Completing the square for H₄³⁺ as a piece of the square lattice

Nuclei 1–4, each of charge 1, are fixed in the xy plane at (0,1), (1,0), (1,1) and (2,1), in units of 4. An electron in ℝ³, at distances r₁, …, r₄ from them, has H = −½Δ − 1/r₁ − 1/r₂ − 1/r₃ − 1/r₄ in atomic units. We bound its ground energy E from below by an inequality that holds point by point.

Bounds are rounded outwards (lower ones down, upper ones up). Gaps, and the percentages of them closed, come from the printed numbers.

For any real vector field F, ‖∇ψ + Fψ‖² ≥ 0 shows that E is at least the infimum of W = V + ½div F − ½|F|², V being H's potential. With unit vectors uᵢ pointing away from the nuclei, div uᵢ = 2/rᵢ. So F = u₁ + u₂ + u₃ + u₄ cancels V exactly, but reaches |F| = 4 far away and proves only E ≥ −8.

The point group C₂v makes the sites within {1,4} equivalent. The distances are
site | to 1 | to 2 | to 3 | to 4
1 | 0 | 5.66 | 4 | 8
2 | 5.66 | 0 | 4 | 5.66
3 | 4 | 4 | 0 | 4

Keep those cusps but let F = Σ fᵢuᵢ weaken with tᵢ = rᵢ/(rᵢ + 4). Then V + ½div F = Σ [(fᵢ − Zᵢ)/rᵢ + ½uᵢ·∇fᵢ], Zᵢ being the charges. Tuning the coefficients, and then searching among round ones nearby, gives
f₁ = 1 − 3.5t₁ − 5.5t₁² + t₁t₂ + 3.5t₁t₃ − 0.5t₁t₄,
f₂ = 1 − 1.5t₂ − 2t₂² + 0.5t₂(t₁+t₄) + 1.5t₂t₃,
f₃ = 1 + 0.5t₃ − t₃² + 3.5t₃(t₁+t₄) + 0.5t₃t₂,
and the others by symmetry. Far away every t is 1, so Σ fᵢ = 2×(−4) + 0 + 8 = 0 and W = 0. At some nearer points, in floating point, with W from the two rounded columns before it:
point | all tᵢ | all fᵢ | V + ½div F | ½F² | W
centroid | 0.51 0.43 0.20 0.51 | −1.75 0.34 1.81 −1.75 | −1.004 | 0.198 | −1.202
midway 2–3 | 0.53 0.33 0.33 0.53 | −1.73 0.62 2.34 −1.73 | −1.021 | 0.016 | −1.037
midway 1–3 | 0.33 0.53 0.33 0.60 | −0.31 0.16 2.23 −2.16 | −1.083 | 0.114 | −1.197
midway 1–2 | 0.41 0.41 0.41 0.61 | −0.75 0.51 2.61 −2.19 | −1.005 | 0.248 | −1.253
4 beyond 1, seen from the centroid | 0.50 0.70 0.66 0.75 | −0.80 0.11 4.03 −2.62 | −0.532 | 0.254 | −0.786
At a nucleus W stays finite, but can depend on the direction of approach: −1.29 ± 0.07 at 1, −1.25 ± 0.03 at 2 and −1.28 ± 0.09 at 3. The lowest value that a search finds is −1.391, at the distances 4.2, 4.0, 1.0, 4.1 from the nuclei. Points prove nothing between them, so interval arithmetic covers space, up to symmetry, with about 100000 boxes, and proves W ≥ −1.4 in all of them and beyond. Hence E ≥ −1.4.

W is concave in the coefficients, so tuning them is a convex problem. The proved floors below come from unrounded coefficients, tuned with a penalty on their size and a margin far away to spare boxes; the last column is the optimum without those, on sample points and uncertified. If ten million boxes give no proof, the penalty is raised, and the table counts only the last try. Gaps are measured from the top of −1.2746 ≤ E ≤ −1.2688, which 15 Sturmian shells give in 2.4 s.
terms in fᵢ | coefficients | E ≥ | gap/(−E) | boxes | time | optimum
tᵢ | 3 | −2.12 | 67% | 2000 | 0.4 s | −2.09
up to tᵢ² | 6 | −1.84 | 45% | 100000 | 0.7 s | −1.82
up to tᵢ⁴ | 12 | −1.43 | 13% | 70000 | 1.1 s | −1.41
up to tᵢ², tᵢtⱼ | 13 | −1.358 | 7.0% | 1000000 | 5.6 s | −1.356
up to tᵢ³, tᵢtⱼ | 16 | −1.34 | 5.6% | 400000 | 3.2 s | −1.336
up to tᵢ⁴, tᵢtⱼ, tᵢ²tⱼ, tᵢtⱼ² | 33 | −1.332 | 5.0% | 1000000 | 6.5 s | −1.289

From the optimum −1.82, two more powers of tᵢ close 74% of the gap, and the products tᵢtⱼ instead close 84%. Leaving out one product and its symmetric partners lowers the optimum −1.356 to −1.413 for t₁t₃ (4 apart) and −1.381 for t₂t₃ (4 apart), but widens the fourth row's optimal gap by under a fifth for t₁t₂ (5.66 apart) or t₁t₄ (8 apart).